Three lower bounds compared for a quadratic-plus-quartic potential on the line

(a) A particle on the line has H = −d²/dx² + V with V = x⁴/2 − x² (ħ²/2m = 1). E₀ is its lowest energy. Bound E₀ by a solvable potential, by a factorization and by Temple's inequality.
(b) As in (a), with V = 2x⁴ − x².

Bounds are rounded outwards (lower ones down, upper ones up), and energy variances are rounded up. Gaps, percentages and ratios of misses come from the rounded numbers as printed.

(a) The ground state has no node, so work among even states. By symmetry all formulas are written for x > 0.

The harmonic potential V₀ = x²/4 has levels eₙ = (1/2)(4n + 1). Since
  V − V₀ + 25/32 = x⁴/2 − 5x²/4 + 25/32 = (1/2)(x² − 5/4)² ≥ 0
min–max gives E₀ ≥ 1/2 − 25/32 = −9/32.

For real W(x), integrating ‖ψ′ + Wψ‖² by parts gives H = A†A + U, with A = d/dx + W and U = V + W′ − W² (W(0) = 0 leaves no boundary term). As A†A ≥ 0, E₀ ≥ inf U, and a number lies under U if the difference can be written with no negative term. With W = bx² + ax, U = (1/2 − b²)x⁴ − 2abx³ − (a² + 1)x² + 2bx + a, and inf U is largest near a = 0.145 and b = 0.444. For W = x²/2 + x/8,
  W′ = x + 1/8 and W² = x⁴/4 + x³/8 + x²/64
  U = x⁴/4 − x³/8 − 65x²/64 + x + 1/8
  U − 1/8 = x⁴/4 − x³/8 − 65x²/64 + x = x(x − 3/2)²(x/4 + 39/640) + (361/640)x(x − 47/38)² ≥ 0
so E₀ ≥ 1/8 = 0.125.

Let E₁ be the next level in this sector. The harmonic potential V₀ = x² has levels eₙ = 4n + 1. Since
  V − V₀ + 2 = x⁴/2 − 2x² + 2 = (1/2)(x² − 2)² ≥ 0
min–max gives E₁ ≥ 5 − 2 = 3. If E₁ ≥ ρ, then (H − E₀)(H − ρ) ≥ 0, so a state of mean energy η < ρ and variance σ² gives Temple's bounds η − σ²/(ρ − η) ≤ E₀ ≤ η.

For ψ = (1 + x²/2)φ with φ = e^(−3x²/4), Hψ = (x⁶/4 − 9x⁴/8 + x²/2 + 1/2)φ. Averaging over the normalized φ², ⟨xⁿ⁺²⟩/⟨xⁿ⟩ = (n + 1)/3, so ⟨x²⟩ = 1/3, ⟨x⁴⟩ = 1/3, ⟨x⁶⟩ = 5/9, ⟨x⁸⟩ = 35/27, ⟨x¹⁰⟩ = 35/9 and ⟨x¹²⟩ = 385/27. Then
  ‖ψ‖² = ⟨x⁴/4 + x² + 1⟩ = 1/12 + 1/3 + 1 = 17/12
  (ψ, Hψ) = ⟨x⁸/8 − 5x⁶/16 − 7x⁴/8 + 3x²/4 + 1/2⟩ = 35/216 − 25/144 − 7/24 + 1/4 + 1/2 = 193/432
  ‖Hψ‖² = ⟨x¹²/16 − 9x¹⁰/16 + 97x⁸/64 − 7x⁶/8 − 7x⁴/8 + x²/2 + 1/4⟩ = 385/432 − 35/16 + 3395/1728 − 35/72 − 7/24 + 1/6 + 1/4 = 59/192
so η = (193/432)/(17/12) = 193/612 and σ² = (59/192)/(17/12) − (193/612)² < 0.118. Thus E₀ ≥ 193/612 − 0.118/(3 − 193/612) > 0.271.

So 0.271 ≤ E₀ ≤ 0.316, a gap of 5.7% of the zero-point energy (0.795). Numerically (uncertified) E₀ ≈ 0.2945. On the same scale the lower bounds −0.282, 0.125 and 0.271 miss it by 73%, 21% and 3.0%, and the upper by 2.7%. Here Temple's inequality comes 0.1695/0.0235 ≈ 7.2 times closer than the factorization.

(b) The harmonic potential V₀ = x² has levels eₙ = 4n + 1. Since
  V − V₀ + 1/2 = 2x⁴ − 2x² + 1/2 = 2(x² − 1/2)² ≥ 0
min–max gives E₀ ≥ 1 − 1/2 = 1/2.

With W = bx² + ax, U = (2 − b²)x⁴ − 2abx³ − (a² + 1)x² + 2bx + a, and inf U is largest near a = 0.853 and b = 0.617. For W = 2x²/3 + 5x/6,
  W′ = 4x/3 + 5/6 and W² = 4x⁴/9 + 10x³/9 + 25x²/36
  U = 14x⁴/9 − 10x³/9 − 61x²/36 + 4x/3 + 5/6
  U − 5/6 = 14x⁴/9 − 10x³/9 − 61x²/36 + 4x/3 = (14/9)x²(x − 1)² + 2x(x − 13/16)² + 5x/384 ≥ 0
so E₀ ≥ 5/6 > 0.8333.

The harmonic potential V₀ = 4x² has levels eₙ = 2(4n + 1). Since
  V − V₀ + 25/8 = 2x⁴ − 5x² + 25/8 = 2(x² − 5/4)² ≥ 0
min–max gives E₁ ≥ 10 − 25/8 = 55/8.

For ψ = (1 + 2x²/3)φ with φ = e^(−5x²/4), (H − 1)ψ = (4x⁶/3 − 17x⁴/6 + 5x²/12 + 1/6)φ. Averaging over the normalized φ², ⟨xⁿ⁺²⟩/⟨xⁿ⟩ = (n + 1)/5, so ⟨x²⟩ = 1/5, ⟨x⁴⟩ = 3/25, ⟨x⁶⟩ = 3/25, ⟨x⁸⟩ = 21/125, ⟨x¹⁰⟩ = 189/625 and ⟨x¹²⟩ = 2079/3125. Then
  ‖ψ‖² = ⟨4x⁴/9 + 4x²/3 + 1⟩ = 4/75 + 4/15 + 1 = 33/25
  (ψ, (H − 1)ψ) = ⟨8x⁸/9 − 5x⁶/9 − 23x⁴/9 + 19x²/36 + 1/6⟩ = 56/375 − 1/15 − 23/75 + 19/180 + 1/6 = 217/4500
  ‖(H − 1)ψ‖² = ⟨16x¹²/9 − 68x¹⁰/9 + 329x⁸/36 − 23x⁶/12 − 37x⁴/48 + 5x²/36 + 1/36⟩ = 3696/3125 − 1428/625 + 2303/1500 − 23/100 − 37/400 + 1/36 + 1/36 = 74839/450000
so η = 1 + (217/4500)/(33/25) = 6157/5940 and σ² = (74839/450000)/(33/25) − (217/5940)² < 0.125. Thus E₀ ≥ 6157/5940 − 0.125/(55/8 − 6157/5940) > 1.0151.

So 1.0151 ≤ E₀ ≤ 1.0366, a gap of 1.9% of the zero-point energy (1.15). Numerically (uncertified) E₀ ≈ 1.02956. On the same scale the lower bounds 0.5000, 0.8333 and 1.0151 miss it by 46%, 17% and 1.3%, and the upper by 0.61%. Here Temple's inequality comes 0.19626/0.01446 ≈ 14 times closer than the factorization.